Delsarte–Yudin and Cohn–Woo three-point bounds for 15 particles on the sphere S² with the softened repulsion 1/(r² + 1)

N = 15 classical particles lie on the unit sphere in ℝ³, and r is the chord between two. The energy E sums 1/(r² + 1) over all 105 pairs, and E₀ is its minimum.

Bounds are rounded outwards (lower ones down, upper ones up). The percentages that pairs and triples leave or close come from the printed bounds.

With t = x·y = 1 − r²/2, a pair has f(t) = 1/(3 − 2t). The zonal polynomials of S² are P₁ = t, P₂ = (3t² − 1)/2, P₃ = (5t³ − 3t)/2, P₄ = (35t⁴ − 30t² + 3)/8, P₅ = (63t⁵ − 70t³ + 15t)/8, P₆ = (231t⁶ − 315t⁴ + 105t² − 5)/16, … By the addition theorem, each structure factor S_k = 1 + (2/15) Σ_pairs P_k(t) is a sum of squares. For h = Σ c_k P_k,
E = 112.5 c₀ − 7.5 h(1) + Σ_pairs (f − h) + 7.5 Σ_(k≥1) c_k S_k,
so E₀ ≥ 112.5 c₀ − 7.5 h(1) if h ≤ f and c₁, c₂, … ≥ 0.

Where should h touch f? The uniform moments are ⟨t^j⟩ = 0, 1/3, 0, 1/5, 0, 1/7, … If S₁ to S_m vanished, a particle's 14 partners would have Σ t^j = 15⟨t^j⟩ − 1 = −1, 4, −1, 2, −1, 8/7, … up to j = m. Rule m, the Gauss or Radau quadrature for these sums, puts w partners at each root t of a polynomial. As f's derivatives are nonnegative, its Hermite interpolant there is an h ≤ f. Each has c_k ≥ 0, and proves E₀ ≥ 7.5 Σ w f. The last column is the rule's own 1 + Σ w P_(m+1)(t), which no real configuration can make negative. All entries are calculated from the unrounded t and w.
m | polynomial | t (w) | f(t) | lower bound | S_(m+1)
1 | 14t + 1 | −1/14 (14) | 0.3182 | 33.40 | −5.9
2 | (t + 1)(13t − 3) | −1 (3.44), 3/13 (10.56) | 0.2000, 0.3939 | 36.36 | −5.8
3 | 11t² + 2t − 3 | −0.621 (6.74), 0.439 (7.26) | 0.2357, 0.4713 | 37.575 | −3.2
4 | (t + 1)(15t² − 2t − 3) | −1 (1.43), −0.385 (6.74), 0.519 (5.83) | 0.2000, 0.2652, 0.5096 | 37.8378 | −2.1
5 | 10t³ + 5t² − 4t − 1 | −0.836 (3.1), −0.217 (5.76), 0.552 (5.14) | 0.2141, 0.2913, 0.5276 | 37.8947 | 0.83
At m = 6, the rule has a root outside (−1, 1). Rule 5 has S₇ = 5.4, S₈ = 0.34, S₉ = −1.3, S₁₀ = 1.2, S₁₁ = 0.32. Imposing S_k ≥ 0 up to k = 20 gives 37.8982.

For an explicit h of degree 5, round the nodes to −0.85, −0.85, −0.2, −0.2, 0.55, 0.55 (doubled where h is tangent). Calculated unrounded and shown to 6 decimals, f's divided differences are
order 0: 0.212766, 0.212766, 0.294118, 0.294118, 0.526316, 0.526316
order 1: 0.090539, 0.125156, 0.17301, 0.309598, 0.554017
order 2: 0.053258, 0.073621, 0.182116, 0.325892
order 3: 0.031328, 0.077496, 0.191701
order 4: 0.032977, 0.081575
order 5: 0.034713
h = 0.212766 + 0.090539(t + 0.85) + 0.053258(t + 0.85)² + 0.031328(t + 0.85)²(t + 0.2) + 0.032977(t + 0.85)²(t + 0.2)² + 0.034713(t + 0.85)²(t + 0.2)²(t − 0.55)
= 0.333131 + 0.220324t + 0.145204t² + 0.11056t³ + 0.086782t⁴ + 0.034713t⁵
= 0.398889 + 0.301537 P₁ + 0.146392 P₂ + 0.059652 P₃ + 0.019836 P₄ + 0.004408 P₅.
Here f − h = (t + 0.85)²(t + 0.2)²(t − 0.55)² f⁽⁶⁾(ξ)/720 ≥ 0, h(1) = 0.93071 and E₀ ≥ 37.894.

Could real particles follow rule 5? Call its shells A, B, C. The polynomials ℓ_a = Σ ℓ_ak P_k that are 1 on shell a and 0 on the others are 0.2488 − 0.3907 P₁ + 0.7764 P₂, 0.2691 − 0.5953 P₁ − 1.4011 P₂, 0.4821 + 0.986 P₁ + 0.6247 P₂. Sums of their products would be uniform averages, so a pair in shell c, at t, would carry 15 Σ ℓ_ak ℓ_bk P_k(t)/n_k − ℓ_a(1)δ_bc − ℓ_b(1)δ_ac triangles with the other sides a and b, where n_k = 1, 3, 5 counts harmonics. The table uses the unrounded t and ℓ, and takes each triangle on one of its sides.
ab on c | Gram determinant | count
AA on A | −2.261 | 0.011
AB on A | −0.746 | −0.025
AC on A | 0.07 | 2.112
BB on A | 0.129 | 2.828
BC on A | 0.15 | 2.962
CC on A | −0.818 | 0.065
BB on B | 0.839 | 1.627
BC on B | 0.653 | 1.617
CC on B | 0.211 | 1.929
CC on C | 0.422 | 1.935
The count is negative for AB on A. The count is positive, although a negative determinant forbids the triangle, for AA on A and CC on A.

For three distinct particles x, y, z let u = x·y, v = x·z, p = y·z − uv and q = (1 − u²)(1 − v²). The zonal polynomials of the azimuths about x become Q₀ = 1, Q₁ = p, Q₂ = 2p² − q, Q₃ = 4p³ − 3pq, Q₄ = 8p⁴ − 8p²q + q², Q₅ = 16p⁵ − 20p³q + 5pq², … Averaged over triples, M_k[i, j] = 13⟨u^i v^j Q_k⟩ + ⟨u^(i+j) (1 − u²)^k⟩ is positive semidefinite, by the same addition theorem, and the Gram determinant requires q ≥ p². A semidefinite program adds this up to total degree D, and interval arithmetic verifies its bound.
D | moments | nearest shells t (w) with w > 0.06, uncertified | lower bound | seconds
10 | 66 | …, −0.54 (0.6), −0.32 (2.9), −0.1 (2.7), 0.04 (0.1), 0.56 (5) | no gain | 0.9
12 | 101 | …, −0.37 (2.6), −0.14 (3.4), 0.33 (0.3), 0.56 (4.7), 0.68 (0.1) | 37.9001 | 0.98
14 | 146 | …, −0.61 (0.6), −0.33 (2.9), −0.12 (2.9), 0.46 (1.4), 0.57 (3.8) | 37.9023 | 3.6
16 | 203 | …, −0.45 (2), −0.18 (3.8), 0.13 (0.5), 0.48 (2.3), 0.6 (2.8) | 37.90616 | 9.7
At D = 16 the partners aren't all resolved into sharp shells. Each t is a group's mean, and the rms spread about the means is 0.03.

The best of 1000 numerical descents has, numerically, the point group D3, 3 kinds of site (6 + 6 + 3) and the Delaunay coordinations 5 (×12), 6 (×3), with t from −0.913 to 0.661. Its verified energy gives 37.90616 ≤ E₀ ≤ 37.91338. Random positions average 42.248, so the correlation energy (the amount that the upper bound saves) is 4.335. Pairs alone leave 0.35% of the correlation energy. Triples close 0% of that at D = 10, 12.5% at D = 12, 27.0% at D = 14 and 52.4% at D = 16, leaving 0.17%.

At D = 16 the gain over pairs (uncertified) falls to 7% without M₁, 29% without M₂, 24% without M₃, 61% without M₄ and 60% without M₅. It stays above 95% without any one of q ≥ p² and M₀. These tests don't cover the other constraints. S₁ to S₉ are 0, 0.00023, 0.00025, 0.0040, 0.0039, 1.6, 3.9, 0.39, 0.26 in the relaxed optimum (where 0 means under 10⁻⁴) and 0, 0.00018, 0.0065, 0.027, 0.00028, 1.6, 3.8, 0.38, 0.21 in the trial. On the trial, the certificate's slack comes from penalized triangles (29%), M₂ (23%), M₃ (12%), M₄ (11%), M₀ (9%), M₁ (8%), M₅ (7%) and smaller terms (1%).